Blume–Emery–Griffiths model on the pyrochlore lattice, with J₁, J₂, J₃′, K₁, h and D

The infinite pyrochlore lattice has sites (0,0,0), (1,1,0), (1,0,1), (0,1,1), repeated with periods (2,2,0), (2,0,2) and (0,2,2), with metric R² = x² + y² + z². Each site has a spin S = 0 or ±1, and H = Σ J SᵢSⱼ + Σ K Sᵢ²Sⱼ² + Σ D Sᵢ² − Σ h Sᵢ, counting each pair once, with couplings labelled by symmetry class.

class | R² | example | pairs per site
1 | 2 | (0,0,0) to (1,1,0) | 3
2 | 6 | (0,0,0) to (2,−1,1) | 6
3′ | 8 | (0,0,0) to (2,2,0), a site at its midpoint | 3

Bound the ground-state energy per site, E₀, for (J₁, J₂, J₃′, K₁, h, D) = (6, −3, −2, −3, 3, 4), (−4, 1, 3, 4, 35, 10) and (4, 1, 1, −4, 39, 9).

With spatial averages M = ⟨S⟩, Q = ⟨S²⟩, C = ⟨SᵢSⱼ⟩ and X = ⟨Sᵢ²Sⱼ²⟩, the energy per site is E = 3J₁C₁ + 6J₂C₂ + 3J₃′C₃′ + 3K₁X₁ − hM + DQ. An inequality that holds in every state of a small cluster can be averaged over all the cluster's symmetry images. That makes it a linear constraint on these moments in any configuration, periodic or not. Below, a, b, c, … are the values on a cluster's sites, in order, and brackets give the classes of their pairs. Each step adds a constraint that the last optimum violates, and minimizes E again. The steps were picked from a wider search, with the final certificate known.

For (6, −3, −2, −3, 3, 4), E = −3M + 4Q + 18C₁ − 18C₂ − 6C₃′ − 9X₁. Term by term, E ≥ −54 at the moments (M, Q, C₁, C₂, C₃′, X₁) = (1, 0, −1, 1, 1, 1).
On the site a (0,0,0), the integer N = a has ⟨N⟩ = M and ⟨N²⟩ = Q, so N(N−1) ≥ 0 gives L₁ = −M + Q ≥ 0. It was −1 at the last optimum; now linear programming gives E ≥ −51 at (0, 0, −1, 1, 1, 1).
On (0,0,0), (1,1,0) [in class 1], (a+b)(a+b−1) ≥ 0 gives L₂ = −M + Q + C₁ ≥ 0. It was −1; now E ≥ −48 at (−1, 0, −1, 1, 1, 1).
On the sites of L₂, (a+b)(a+b+1) ≥ 0 gives L₃ = M + Q + C₁ ≥ 0. It was −2; now E ≥ −47 at (0, 1, −1, 1, 1, 1).
On the triangle a (0,0,0), b (1,1,0), c (2,−1,1) [ab in class 1; ac, bc in 2], (a+b−c)(a+b−c−1) ≥ 0 gives L₄ = −M + 3Q + 2C₁ − 4C₂ ≥ 0. It was −3; now E ≥ −67/2 at (0, 1, −1, 1/4, 1, 1).
On (0,0,0), (2,2,0), (1,0,1) [ac in 1; bc in 2; ab in 3′], (a−b+c)(a−b+c+1) ≥ 0 gives L₅ = M + 3Q + 2C₁ − 2C₂ − 2C₃′ ≥ 0. It was −3/2; now E ≥ −29 at (0, 1, −1, 1/4, 1/4, 1).
On (0,0,0), (1,1,0), (1,0,1) [all pairs in class 1], (a+b+c)(a+b+c−1) ≥ 0 gives L₆ = −M + Q + 2C₁ ≥ 0. It was −1; now E ≥ −26 at (1/2, 1, −1/4, 1/2, 1, 1).
On the sites of L₄, a² + b² + ab − ac − bc − a²b² ≥ 0 in all 3³ states, so L₇ = 2Q + C₁ − 2C₂ − X₁ ≥ 0. It was −1/4; now E ≥ −24 at (1/3, 1, −1/3, 1/3, 1, 1).
On the regular tetrahedron a (0,0,0), b (1,1,0), c (1,0,1), d (0,1,1) [all pairs in class 1], N = a+b+c+d has ⟨N⟩ = 4M and ⟨N²⟩ = 4Q + 12C₁, so (N−1)(N−2) ≥ 0 gives L₈ = 1 − 6M + 2Q + 6C₁ ≥ 0. It was −1; now E ≥ −23 at (1/4, 1, −1/4, 3/8, 1, 1).
On the octahedron a (2,1,−1), b (1,2,−1), c (0,0,0), d (2,2,0), e (1,0,1), f (0,1,1) [ab, ad, bd, ce, cf, ef in 1; ac, ae, bc, bf, de, df in 2; af, be, cd in 3′], N = a+b−c+d−e−f has ⟨N⟩ = 0 and ⟨N²⟩ = 6Q + 12C₁ − 12C₂ − 6C₃′, so N(N−1) ≥ 0 gives L₉ = Q + 2C₁ − 2C₂ − C₃′ ≥ 0. It was −5/4; now E ≥ −31/2 at (1, 1, 1/2, 3/4, 1/2, 1).
The certificate is E + 31/2 = 3L₇ + (1/2)L₈ + 6L₉ + 9(1 − Q) + 6(1 − X₁), in which no term is negative. From above, a search of periodic cells suggests S = −1 at (0,0,0), (2,3,1), (3,1,2), (1,2,3); otherwise S = +1, with periods (4,0,0), (0,4,0), (0,0,4) (16-site cell). Per cell SᵢSⱼ sums to 0 over 48, 48 over 96 and 0 over 48 pairs, and the moments are (1/2, 1, 0, 1/2, 0, 1), so E₀ = −31/2.
Relative to the ordering energy (a uniformly random configuration’s energy minus this one’s), −4/3 + 31/2 = 85/6, the gap went 272%, 251%, 229%, 222%, 127%, 95%, 74%, 60%, 53%, 0, and dropping one constraint reopens it to 11% (L₇), 11% (L₈) or 53% (L₉). The simpler choice of S = −1 where 2x + y ≡ 0, 1 mod 4; otherwise S = +1 (8-site cell) has moments (0, 1, −1/3, 1/3, −1/3, 1), so the certificate's nonzero term is L₈ = 1, and it lies (1/2)·1 = 1/2 above the lower bound.

For (−4, 1, 3, 4, 35, 10), E = −35M + 10Q − 12C₁ + 6C₂ + 9C₃′ + 12X₁. With L₁ to L₉, E ≥ −52 at (1, 1, 1, −1, −1, 0).
On (0,0,0), (2,2,0) [in class 3′], (a+b−1)(a+b−2) ≥ 0 gives L₁₀ = 1 − 3M + Q + C₃′ ≥ 0. It was −2; now E ≥ −34 at (1, 1, 1, −1, 1, 0).
On (0,0,0), (2,−1,1) [in class 2], (a+b)(a+b−1) ≥ 0 gives L₁₁ = −M + Q + C₂ ≥ 0. It was −1; now E ≥ −28 at (1, 1, 1, 0, 1, 0).
On the sites of L₁₁, (a+b−1)(a+b−2) ≥ 0 gives L₁₂ = 1 − 3M + Q + C₂ ≥ 0. It was −1; now E ≥ −27 at (1/2, 1, 1, −1/2, −1/2, 0).
On the sites of L₂, −ab + a²b² ≥ 0 in all 3² states, so L₁₃ = −C₁ + X₁ ≥ 0. It was −1; now E ≥ −15 at (1/2, 1, 1, −1/2, −1/2, 1).
On the sites of L₁₀, −a − b + ab ≥ −1 in all 3² states, so L₁₄ = 1 − 2M + C₃′ ≥ 0. It was −1/2; now E ≥ −25/2 at (1/2, 1/2, 1, 0, 0, 1).
On (0,0,0), (1,1,0), (2,2,0) [ab, bc in 1; ac in 3′], (a−b+c)(a−b+c−1) ≥ 0 gives L₁₅ = −M + 3Q − 4C₁ + 2C₃′ ≥ 0. It was −3, but (1/2, 1/2, 1/4, 0, 0, 1/4) still reaches −25/2.
On the rectangle a (2,1,−1), b (0,0,0), c (2,2,0), d (0,1,1) [ac, bd in 1; ab, cd in 2; ad, bc in 3′], N = a+b+c+d has ⟨N⟩ = 4M and ⟨N²⟩ = 4Q + 4C₁ + 4C₂ + 4C₃′, so (N−2)(N−3) ≥ 0 gives L₁₆ = 3 − 10M + 2Q + 2C₁ + 2C₂ + 2C₃′ ≥ 0. It was −1/2; now E ≥ −35/3 at (2/3, 2/3, 1/2, 1/3, 1/3, 1/2).
On a (2,1,−1), b (1,2,−1), c (0,0,0), d (1,1,0), e (2,2,0), f (1,0,1), g (0,1,1) [ab, ad, ae, bd, be, cd, cf, cg, de, df, dg, fg in 1; ac, af, bc, bg, ef, eg in 2; ag, bf, ce in 3′], N = a+b+c−d+e+f+g has ⟨N⟩ = 5M and ⟨N²⟩ = 7Q + 12C₂ + 6C₃′, so (N−3)(N−4) ≥ 0 gives L₁₇ = 12 − 35M + 7Q + 12C₂ + 6C₃′ ≥ 0. It was −2/3; now E ≥ −57/5 at (3/5, 3/5, 2/5, 3/10, 1/5, 2/5).
The certificate is E + 57/5 = (51/10)L₁ + 12L₁₃ + (24/5)L₁₄ + (3/10)L₁₅ + (3/5)L₁₆ + (2/5)L₁₇. Take S = 0 at (2,0,−2), (3,1,−2), (0,2,−2), (1,3,−2), (0,0,0), (−2,2,0), (3,3,0), (1,5,0), (0,1,1), (−1,2,1), (2,3,1), (1,4,1), (1,−2,3), (0,−1,3), (3,0,3), (2,1,3); otherwise S = +1, with periods (4,4,0), (4,−4,0), (2,0,6) (48-site cell). Per cell SᵢSⱼ sums to 64 over 144, 112 over 288 and 48 over 144 pairs, and the moments are (2/3, 2/3, 4/9, 7/18, 1/3, 4/9), so −57/5 ≤ E₀ ≤ −34/3. The gap, (3/10)·(2/9) = 1/15, comes from L₁₅ = 2/9. The search did not close it.
Relative to the ordering energy, 12 + 34/3 = 70/3, the gap went 174%, 97%, 71%, 67%, 16%, 5.0%, 5.0%, 1.4%, 0.29%, and dropping one constraint widens it to 0.41% (L₁), 46% (L₁₃), 1.3% (L₁₅), 1.1% (L₁₆) or 1.4% (L₁₇). Dropping just L₁₄ costs nothing. The simpler choice of S = 0 at (0,0,0), (1,1,0), (1,0,1), (0,1,1); otherwise S = +1, with periods (4,0,0), (0,4,0), (0,0,4) (16-site cell) has moments (3/4, 3/4, 5/8, 1/2, 1/2, 5/8), so the certificate's nonzero term is L₁₆ = 1/4, and it lies (3/5)·(1/4) = 3/20 above the lower bound.

For (4, 1, 1, −4, 39, 9), E = −39M + 9Q + 12C₁ + 6C₂ + 3C₃′ − 12X₁. With L₁ to L₁₇, E ≥ −129/5 at (4/5, 1, 3/10, 2/5, 4/5, 1).
On the sites of L₂, −a − b + a² + b² + ab − a²b² ≥ 0 in all 3² states, so L₁₈ = −2M + 2Q + C₁ − X₁ ≥ 0. It was −3/10; now E ≥ −93/4 at (1/2, 1, 0, −1/2, 3/4, 1).
On the sites of L₁₁, −a − b + ab ≥ −1 in all 3² states, so L₁₉ = 1 − 2M + C₂ ≥ 0. It was −1/2; now E ≥ −45/2 at (1/2, 1, 0, 0, 0, 1).
On the sites of L₁₇, N = a+b+c+d+e+f+g has ⟨N⟩ = 7M and ⟨N²⟩ = 7Q + 24C₁ + 12C₂ + 6C₃′, so (N−4)(N−5) ≥ 0 gives L₂₀ = 20 − 63M + 7Q + 24C₁ + 12C₂ + 6C₃′ ≥ 0. It was −9/2; now E ≥ −153/7 at (5/7, 1, 3/7, 3/7, 3/7, 1).
The certificate is E + 153/7 = (15/7)L₁₄ + (60/7)L₁₈ + (30/7)L₁₉ + (1/7)L₂₀ + (64/7)(1 − Q) + (24/7)(1 − X₁). Take S = −1 at (1,1,−4), (3,1,−2), (1,3,−2), (2,−2,0), (0,0,0), (5,1,0), (−2,2,0), (3,3,0), (1,5,0), (5,3,2), (3,5,2), (4,−1,3), (1,2,3), (−1,−1,4); otherwise S = +1, with periods (6,6,0), (6,0,6), (0,6,6) (108-site cell). Per cell SᵢSⱼ sums to 156 over 324, 312 over 648 and 156 over 324 pairs, and the moments are (20/27, 1, 13/27, 13/27, 13/27, 1), so −153/7 ≤ E₀ ≤ −196/9. The gap, (1/7)·(5/9) = 5/63, comes from L₂₀ = 5/9. The search did not close it.
Relative to the ordering energy, 2/3 + 196/9 = 202/9, the gap went 18%, 6.6%, 3.2%, 0.35%, and dropping one constraint widens it to 2.5% (L₁₄), 8.0% (L₁₈), 3.2% (L₁₉) or 3.2% (L₂₀). The simpler choice of S = −1 where x + y − z ≡ 2 mod 8; otherwise S = +1 (8-site cell) has moments (3/4, 1, 1/2, 1/2, 1/2, 1), so the certificate's nonzero term is L₂₀ = 3/4, and it lies (1/7)·(3/4) = 3/28 above the lower bound.

The searches whose results were kept took 2 s.